Temple's inequality for a well between two plateaus

(a) A particle on the line has H = −d²/dx² + V with V = 4 tanh⁴x − (1/2) tanh²x − (1/4) tanh x (ħ²/2m = 1). E₀ is its lowest energy. Enclose E₀ from the mean and variance of H in simple states, with a proved bound on the next level.
(b) As in (a), with V = 12 tanh⁴x − (1/2) tanh²x − (1/4) tanh x.
(c) As in (a), with V = 20 tanh⁴x − (1/2) tanh²x − (1/4) tanh x.

Bounds are rounded outwards (lower ones down, upper ones up), ρ is rounded down, and energy variances are rounded up. Gaps and percentages come from the rounded numbers as printed.

(a) Put t = tanh x ∈ (−1, 1), so that t′ = 1 − t² and V = 4t⁴ − t²/2 − t/4, which tends to 15/4 on the left and 13/4 on the right.

Let E₁ be the bottom of the rest of the spectrum. The Rosen–Morse potential V₀ = 40t²/9 − 2t/9 has levels eₙ = 40/9 − (5/3 − n)² − (1/81)/(5/3 − n)² while 5/3 − n > 1/3, and a continuum from 38/9. Since
  V − V₀ + 8/5 = 4t⁴ − 89t²/18 − t/36 + 8/5 = 4(t² − 5/8)² + (1/18)(t − 1/4)² + 49/1440 ≥ 0
min–max gives E₁ ≥ 143/36 − 8/5 = 427/180.

If E₁ ≥ ρ, then (H − E₀)(H − ρ) ≥ 0, so a state of mean energy η < ρ and variance σ² gives Temple's bounds η − σ²/(ρ − η) ≤ E₀ ≤ η. Take ρ = 7/3.

For ψ = φ = (sech x)^(7/6), (H − 7/6)ψ = (4t⁴ − 109t²/36 − t/4)φ. Averaging over the normalized φ², (n + 7/3)⟨tⁿ⁺¹⟩ = n⟨tⁿ⁻¹⟩, so ⟨t⟩ = 0, ⟨t²⟩ = 3/10, ⟨t³⟩ = 0, ⟨t⁴⟩ = 27/160, ⟨t⁵⟩ = 0, ⟨t⁶⟩ = 81/704 and ⟨t⁸⟩ = 243/2816. Then
  (ψ, (H − 7/6)ψ) = ⟨4t⁴ − 109t²/36 − t/4⟩ = 27/40 − 109/120 = −7/30
  ‖(H − 7/6)ψ‖² = ⟨16t⁸ − 218t⁶/9 − 2t⁵ + 11881t⁴/1296 + 109t³/72 + t²/16⟩ = 243/176 − 981/352 + 11881/7680 + 3/160 = 245/1536
so η = 7/6 − 7/30 = 14/15 and σ² = 245/1536 − (7/30)² < 0.106. Thus E₀ ≥ 14/15 − 0.106/(7/3 − 14/15) = 1801/2100 > 0.857.

So 0.857 ≤ E₀ ≤ 0.934, a gap of 7.7% of the zero-point energy (0.998). Numerically (uncertified) E₀ ≈ 0.9082. On the same scale the lower bound misses it by 5.1%, and the upper by 2.6%. By Eckart's inequality this state has a squared overlap of at least (ρ − η)/(ρ − E₀) ≥ (7/5)/(7/3 − 0.857) ≥ 0.948 with the true one.

(b) Put t = tanh x ∈ (−1, 1), so that t′ = 1 − t² and V = 12t⁴ − t²/2 − t/4, which tends to 47/4 on the left and 45/4 on the right.

The Rosen–Morse potential V₀ = 88t²/9 has levels eₙ = 88/9 − (8/3 − n)² while 8/3 − n > 0, and a continuum from 88/9. Since
  V − V₀ + 29/12 = 12t⁴ − 185t²/18 − t/4 + 29/12 = (t − 2/3)²[12(t + 2/3)² + 37/816] + (841/2448)(t − 8/29)² ≥ 0
min–max gives E₁ ≥ 7 − 29/12 = 55/12.

Take ρ = 55/12.

For ψ = φ = (sech x)^(5/2), (H − 5/2)ψ = (12t⁴ − 37t²/4 − t/4)φ. Averaging over the normalized φ², (n + 5)⟨tⁿ⁺¹⟩ = n⟨tⁿ⁻¹⟩, so ⟨t⟩ = 0, ⟨t²⟩ = 1/6, ⟨t³⟩ = 0, ⟨t⁴⟩ = 1/16, ⟨t⁵⟩ = 0, ⟨t⁶⟩ = 1/32 and ⟨t⁸⟩ = 7/384. Then
  (ψ, (H − 5/2)ψ) = ⟨12t⁴ − 37t²/4 − t/4⟩ = 3/4 − 37/24 = −19/24
  ‖(H − 5/2)ψ‖² = ⟨144t⁸ − 222t⁶ − 6t⁵ + 1369t⁴/16 + 37t³/8 + t²/16⟩ = 21/8 − 111/16 + 1369/256 + 1/96 = 803/768
so η = 5/2 − 19/24 = 41/24 and σ² = 803/768 − (19/24)² = 965/2304. Thus E₀ ≥ 41/24 − (965/2304)/(55/12 − 41/24) = 10351/6624 > 1.562.

So 1.562 ≤ E₀ ≤ 1.709, a gap of 8.5% of the zero-point energy (1.73). Numerically (uncertified) E₀ ≈ 1.6790. On the same scale the lower bound misses it by 6.8%, and the upper by 1.7%. By Eckart's inequality this state has a squared overlap of at least (ρ − η)/(ρ − E₀) ≥ (23/8)/(55/12 − 1.562) ≥ 0.951 with the true one.

(c) Put t = tanh x ∈ (−1, 1), so that t′ = 1 − t² and V = 20t⁴ − t²/2 − t/4, which tends to 79/4 on the left and 77/4 on the right.

The Rosen–Morse potential V₀ = 63t²/4 has levels eₙ = 63/4 − (7/2 − n)² while 7/2 − n > 0, and a continuum from 63/4. Since
  V − V₀ + 18/5 = 20t⁴ − 65t²/4 − t/4 + 18/5 = 20(t² − 5/12)² + (5/12)(t − 3/10)² + 13/144 ≥ 0
min–max gives E₁ ≥ 19/2 − 18/5 = 59/10.

Take ρ = 59/10.

For ψ = φ = sech³x, (H − 3)ψ = (20t⁴ − 25t²/2 − t/4)φ. Averaging over the normalized φ², (n + 6)⟨tⁿ⁺¹⟩ = n⟨tⁿ⁻¹⟩, so ⟨t⟩ = 0, ⟨t²⟩ = 1/7, ⟨t³⟩ = 0, ⟨t⁴⟩ = 1/21, ⟨t⁵⟩ = 0, ⟨t⁶⟩ = 5/231 and ⟨t⁸⟩ = 5/429. Then
  (ψ, (H − 3)ψ) = ⟨20t⁴ − 25t²/2 − t/4⟩ = 20/21 − 25/14 = −5/6
  ‖(H − 3)ψ‖² = ⟨400t⁸ − 500t⁶ − 10t⁵ + 625t⁴/4 + 25t³/4 + t²/16⟩ = 2000/429 − 2500/231 + 625/84 + 1/112 = 2949/2288
so η = 3 − 5/6 = 13/6 and σ² = 2949/2288 − (5/6)² < 0.595. Thus E₀ ≥ 13/6 − 0.595/(59/10 − 13/6) = 1927/960 > 2.007.

So 2.007 ≤ E₀ ≤ 2.167, a gap of 7.3% of the zero-point energy (2.18). Numerically (uncertified) E₀ ≈ 2.1373. On the same scale the lower bound misses it by 6.0%, and the upper by 1.4%. By Eckart's inequality this state has a squared overlap of at least (ρ − η)/(ρ − E₀) ≥ (56/15)/(59/10 − 2.007) ≥ 0.958 with the true one.